Free energy of the spin-½ Ising ferromagnet in a tilted field on the edge-decorated honeycomb lattice at T = 2

The infinite edge-decorated honeycomb lattice has sites A to E in each cell (x,y). The bonds are A–B, A–C, A–E(0,−1), B–D(−1,0), C–D, D–E and their translates, where a bare letter means cell 0. Each site has Pauli matrices X, Y, Z, and H is the sum of −ZᵢZⱼ over bonds and −2 Xᵢ − Zᵢ over sites. Bound f = −T ln tr e^(−H/T) per site.

Bounds are rounded outwards (lower ones down, upper ones up). Gaps and their scale Δ come from the printed numbers, and Δ is rounded up.

Cover the lattice with copies of a tile of N sites. The product of their Gibbs states gives Nf ≤ −T ln tr e^(−H_tile/T) + ⟨cut bonds⟩ (Gibbs–Bogoliubov). For a lower bound, put bonds related by H's symmetries in one class, and divide each coupling in the tile by the share of its class that the tiles keep. H is then the mean of that tiling's symmetric images, and as f is concave in H, Nf is at least the scaled tile's free energy.

The tile 1 = A, 2 = B, 3 = C, 4 = D, 5 = E has the trace e^(6.38) + e^(4.12) + e^(3.99) + e^(3.59) + e^(3.23) + … ≈ 821.92, and the cut bonds add −0.6144, so f ≤ −2.8075. Scaling 1–2, 1–3, 3–4, 4–5 by 3/2 makes the trace e^(7.01) + e^(4.51) + e^(4.38) + e^(3.79) + e^(3.34) + … ≈ 1419, so f ≥ −2.9031.

These are the bounds from the most compact tiles found, with times that leave out that search.
N | bonds kept | f ≥ | f ≤ | time
5 | 4 of 6 | −2.9031 | −2.8075 | 0.01 s
10 | 9 of 12 | −2.8962 | −2.8251 | 2 s

Now order the sites by y, then x, then letter. Give each a shield, a few earlier sites, and let h be its bonds to earlier sites plus its field. By strong subadditivity, f is at least the mean over sites of ⟨h⟩ − T[S(site and shield) − S(shield)]. Each term alone is at least −T ln λmax(R), where R is e^(−h/T) traced over the site.
A has the earlier neighbour E(0,−1), and R has eigenvalues 3.086, 4.356. Its shield then grows by D(−1,0), E(1,−1), E(−1,0).
B has the earlier neighbours A, D(−1,0), and R has eigenvalues 3.386 (×3), 6.231.
C has the earlier neighbour A, and R has eigenvalues 3.086, 4.356. Its shield then grows by E(1,−1), E(−1,0), E(2,−1).
D has the earlier neighbour C, and R has eigenvalues 3.086, 4.356. Its shield then grows by E(1,−1), E(−1,0), E(2,−1).
E has the earlier neighbour D, and R has eigenvalues 3.086, 4.356. Its shield then grows by E(−1,0), E(2,−1), E(1,−1).
So −(2/5) ln(4.356 × 6.231 × 4.356 × 4.356 × 4.356) gives f ≥ −3.09. The Markov entropy decomposition instead minimizes that mean over density matrices that agree wherever their images under H's symmetries overlap, with shields grown to k sites. Its gap to the best tiling's f ≤ −2.8251 is given relative to Δ = 1.49, the most that the best lower bound lets f lie below −T ln 2.
k | unknown averages | f ≥ | gap/Δ | time
1 | 23 | −2.8749 | 3.3% | 0.2 s
2 | 97 | −2.8682 | 2.9% | 0.3 s
3 | 327 | −2.8682 | 2.9% | 0.8 s
4 | 1401 | −2.8682 | 2.9% | 14 s

These are some uncertified averages in the density matrices that attain those bounds, with a dash where none of them holds the sites.
average | k = 1 | k = 2 | k = 4
⟨ZZ⟩ on A, B | 0.590 | 0.587 | 0.587
⟨X⟩ on A | 0.523 | 0.526 | 0.526
⟨Z⟩ on A | 0.729 | 0.745 | 0.745
⟨X⟩ on B | 0.577 | 0.576 | 0.576
⟨Z⟩ on B | 0.674 | 0.686 | 0.686
⟨ZZ⟩ on A, D(−1,0) | 0.739 | 0.570 | 0.570
⟨ZZ⟩ on E(0,−1), D(−1,0) | – | 0.515 | 0.515
⟨ZZ⟩ on C, E(1,−1) | – | 0.474 | 0.471
⟨ZZ⟩ on A, E(1,−1) | – | 0.522 | 0.511

For comparison, the high-temperature series −T ln 2 − (31/10)T⁻¹ − (6/5)T⁻² + (119/60)T⁻³ is no bound. It is set beside the bounds on f here.
T | k = 2 ≥ | tiles ≤ | series
8 | −5.948 | −5.929 | −5.948
4 | −3.583 | −3.550 | −3.592
2 | −2.869 | −2.825 | −2.988
1 | −2.791 | −2.754 | −3.010
1/2 | −2.792 | −2.754 | 4.520